Is Seidl's plan optimal for three electrons with a softened Coulomb repulsion?

On a continuous line, the unit cells from x = 0 to 7 have constant densities ρ = A 0.3, B 0.25, C 0.6, D 0.75, E 0.35, F 0.2, G 0.55. Pairs at distance d repel with w = 1/√(d² + 6.25). V is the least mean repulsion of any plan, a joint distribution of the 3 positions with density ρ.

Bounds on V are rounded outwards (lower ones down, upper ones up), and percentages come from the printed numbers. Numbers after “at least” are rounded down, and those after “within” up, as is the constant κ.

With ∫xρ = 10.9 and ∫x²ρ = 50.20, the mean d² of a pair is at most (50.20 − 118.81/3) ≈ 10.6, which would need a fixed centre of mass. As w is falling and convex in d², V ≥ 0.730.

The running totals of ρ are 0.3, 0.55, 1.15, 1.9, 2.25, 2.45, 3. Seidl's plan puts particles where they reach t, t + 1 and t + 2, for t uniform in (0, 1), moving linearly through
t | positions | repulsion, at the unrounded positions
0 | 0, 2.75, 4.29 | 0.811
0.15 | 0.5, 3, 4.71 | 0.817
0.25 | 0.83, 3.13, 5 | 0.821
0.3 | 1, 3.2, 5.25 | 0.812
0.45 | 1.6, 3.4, 6 | 0.799
0.55 | 2, 3.53, 6.18 | 0.821
0.9 | 2.58, 4, 6.82 | 0.817
1 | 2.75, 4.29, 7 | 0.815
Integrating over t gives V ≤ 0.8148018. The plan would be optimal if w were convex in d, but w is concave below d ≈ 1.77. The tangent at d = 3.19 stays under w down to 0, and using it on that stretch makes w convex and gives V ≥ 0.7990283. The two differ because neighbours come within 1.42.

A plan on cell centres becomes a continuous one, with the same distances, when all particles slide together across their cells. This one gives V ≤ 0.8212:
probability | cells | d | repulsion, rounded
0.15 | ADE | 3, 4, 1 | 0.2561 + 0.2120 + 0.3714 = 0.8395
0.05 | ADF | 3, 5, 2 | 0.2561 + 0.1789 + 0.3123 = 0.7473
0.1 | AEE | 4, 4, 0 | 0.2120 + 0.2120 + 0.4000 = 0.8240
0.25 | BDG | 2, 5, 3 | 0.3123 + 0.1789 + 0.2561 = 0.7473
0.15 | CCF | 0, 3, 3 | 0.4000 + 0.2561 + 0.2561 = 0.9122
0.3 | CDG | 1, 4, 3 | 0.3714 + 0.2120 + 0.2561 = 0.8395

For a lower bound, take any plan and round each coordinate up or down at random, independently and without bias, to a mesh of spacing h. That adds a variance of h²/6 on average, so if w″ ≤ κ the repulsion rises by at most κh²/6 for each pair, or κh²/2 in all. Here w″ peaks at d² = 9.375, and κ = 0.013 suffices. Whatever the plan, each cell's weight goes equally to its ends, giving node occupations m. So for any potential u on the nodes, the rounded plan costs at least the mesh bound, Σmu + min(repulsion − Σu), minimized over all their configurations. For h = 1, with an optimal u rounded:
x = 0, 1, 2, 3, 4, 5, 6, 7: m = 0.15, 0.275, 0.425, 0.675, 0.55, 0.275, 0.375, 0.275; u = 0.0055, 0.0949, 0.1871, 0.2598, 0.257, 0.1788, 0.0894, 0
Rounded down, Σmu is 0.50585 and the minimum is 0.30314, with particles at 3, 3 and 6.

Finer meshes, with upper bounds from sliding plans across cells of side h (the best of which stands for V in gap/V), give
h | nodes | mesh bound | κh²/2, rounded up | V ≥ | V ≤ | gap/V | time
1 | 8 | 0.8089 | 0.0065 | 0.8024 | 0.8212 | 2.3% | 0.01 s
1/2 | 15 | 0.8120 | 0.0017 | 0.8103 | 0.8140 | 0.46% | 0.01 s
1/4 | 29 | 0.81261 | 0.00041 | 0.81220 | 0.81317 | 0.12% | 0.02 s
1/8 | 57 | 0.812790 | 0.000102 | 0.812688 | 0.812932 | 0.030% | 0.05 s
1/16 | 113 | 0.812824 | 0.000026 | 0.812798 | 0.812867 | 0.0085% | 0.2 s
1/32 | 225 | 0.8128376 | 0.0000064 | 0.8128312 | 0.8128507 | 0.0024% | 2 s

In the finest mesh plan, particles can coincide, and the centre of mass has variance 0.34, against 0.48 in Seidl's. A particle's mean distance to its nearest neighbour, by its cell, is (uncertified)
cell | A | B | C | D | E | F | G
Seidl's plan | 2.49 | 1.87 | 1.51 | 1.68 | 1.63 | 2.23 | 2.72
mesh plan | 2.87 | 2.05 | 0.90 | 1.72 | 1.05 | 2.11 | 2.98

The best of these bounds are 0.8128312 ≤ V ≤ 0.8128507, so Seidl's plan is too high by at least 0.24%. Changing the range in w = 1/√(d² + s), and taking the better of the mesh h = 1/16 and the bounds from Seidl's plan:
s | V ≥ | V ≤ | Seidl's plan | which is
1 | 1.1124 | 1.1125 | 1.1125 | optimal, as the tangent at d = 1.28 leaves w unchanged at all its distances
2.25 | 1.00659 | 1.00671 | 1.00671 | within 0.012%, but not proved optimal
16 | 0.60651 | 0.60655 | 0.61228 | too high by at least 0.94%
56.25 | 0.36990 | 0.36992 | 0.37224 | too high by at least 0.62%